Sharing the kinetic energy among the terms of the potential 10√r + r²

In the continuum in three dimensions, H = −∇² + V(r) (ħ = 1, mass ½), with V(r) = 10√r + r². Bound the lowest level E for ℓ = 0, ℓ = 4 and ℓ = 6 by splitting H into two one-term problems. Errors, in brackets, are relative to the kinetic energy.

Bounds are rounded outwards (lower ones down, upper ones up), and the scaled levels ε are rounded down. Errors come from the printed numbers.

Give each term a share x of T = −∇². The lowest level of a sum is at least the sum of the lowest levels, which by scaling are 10^(4/5) x^(1/5) ε for 10√r and √x ε for r². Each ε is the level for coefficients of unit size. It depends on λ, where the centrifugal term is (λ² − ¼)/r². For r², ε = 2 + 2λ. Validated node counts bound ε from below in the other cases. The best shares make ⟨T⟩ equal in the pieces' own ground states. Next, λ²/r² can have its own shares y, so that a piece's kinetic part is proportional to x(−d²/dr² − 1/(4r²)) + yλ²/r², and its own λ is λ√(y/x). The best y make the pieces agree on ⟨1/r²⟩ too. Moments are uncertified, as is a piece's slack, which is its energy in the true state minus its lowest level. Errors are measured from the middle of the true level's interval.

For ℓ = 0, λ = 0.5, and the true level has 12.436220 < E < 12.436221, ⟨T⟩ ≈ 2.95 and ⟨1/r²⟩ ≈ 4.34. With ε = 1.83339 and 3, equal shares give 10.070 + 2.121, or E ≥ 12.19 (8.3%), and ⟨T⟩ ≈ 4.03 and 2.12. Shares 0.74 and 0.26 give 10.8918 + 1.5297, or E ≥ 12.421 (0.52%), with ⟨T⟩ ≈ 2.94 and 2.94, and ⟨1/r²⟩ ≈ 4.48 and 3.92. With both kinds of share:
term | x | y | own λ | ε | level | ⟨1/r²⟩ | share of slack
10√r | 0.71 | 0.788 | 0.52675 | 1.84822 | 10.88943 | 4.34 | 33%
r² | 0.29 | 0.212 | 0.42750 | 2.855 | 1.53746 | 4.34 | 67%
This sums to E ≥ 12.4268 (0.32%), so y removes 38% of the error. The radial function exp(−½(r/b)²) has ⟨H⟩ ≈ 1.5/b² + 10.3705√b + 1.5b². At b = 0.713 that is 2.9506 + 8.7568 + 0.7626, so E ≤ 12.470 (1.1%). The radial function exp(−½(r/b)^1.7) has ⟨H⟩ ≈ 1.109878/b² + 11.1254646√b + 2.054914b². At b = 0.613 that is 2.953618 + 8.710606 + 0.772173, so E ≤ 12.43640 (0.0061%).

For ℓ = 4, λ = 4.5, and the true level has 25.451441 < E < 25.451442, ⟨T⟩ ≈ 7.51 and ⟨1/r²⟩ ≈ 0.309. With ε = 3.21233 and 11, equal shares give 17.6447 + 7.7782, or E ≥ 25.422 (0.39%), and ⟨T⟩ ≈ 7.06 and 7.78. Shares 0.463 and 0.537 give 17.3755 + 8.0608, or E ≥ 25.436 (0.21%), with ⟨T⟩ ≈ 7.51 and 7.51, and ⟨1/r²⟩ ≈ 0.315 and 0.303. With both kinds of share:
term | x | y | own λ | ε | level | ⟨1/r²⟩
10√r | 0.37 | 0.482 | 5.1361 | 3.36143 | 17.38459 | 0.308
r² | 0.63 | 0.518 | 4.0804 | 10.1608 | 8.06488 | 0.309
This sums to E ≥ 25.4494 (0.027%), so y removes 87% of the error. The radial function r⁴ exp(−½(r/b)^1.8) has ⟨H⟩ ≈ 4.016287/b² + 16.26141898√b + 7.545884b². At b = 0.731 that is 7.516056 + 13.903275 + 4.032226, so E ≤ 25.45156 (0.0016%).

For ℓ = 6, λ = 6.5, and the true level has 30.814764 < E < 30.814765, ⟨T⟩ ≈ 9.66 and ⟨1/r²⟩ ≈ 0.200. With ε = 3.65155 and 15, equal shares give 20.057 + 10.607, or E ≥ 30.66 (1.6%), and ⟨T⟩ ≈ 8.02 and 10.6. Shares 0.397 and 0.603 give 19.1529 + 11.6480, or E ≥ 30.800 (0.15%), with ⟨T⟩ ≈ 9.65 and 9.66, and ⟨1/r²⟩ ≈ 0.203 and 0.198. With both kinds of share:
term | x | y | own λ | ε | level | ⟨1/r²⟩
10√r | 0.3 | 0.41 | 7.5988 | 3.86235 | 19.15472 | 0.200
r² | 0.7 | 0.59 | 5.9675 | 13.9349 | 11.65877 | 0.200
This sums to E ≥ 30.8134 (0.014%), so y removes 91% of the error. The radial function r⁶ exp(−½(r/b)^1.8) has ⟨H⟩ ≈ 5.3022176/b² + 17.8037511√b + 10.623591b². At b = 0.741 that is 9.656531 + 15.325711 + 5.833212, so E ≤ 30.81546 (0.0072%).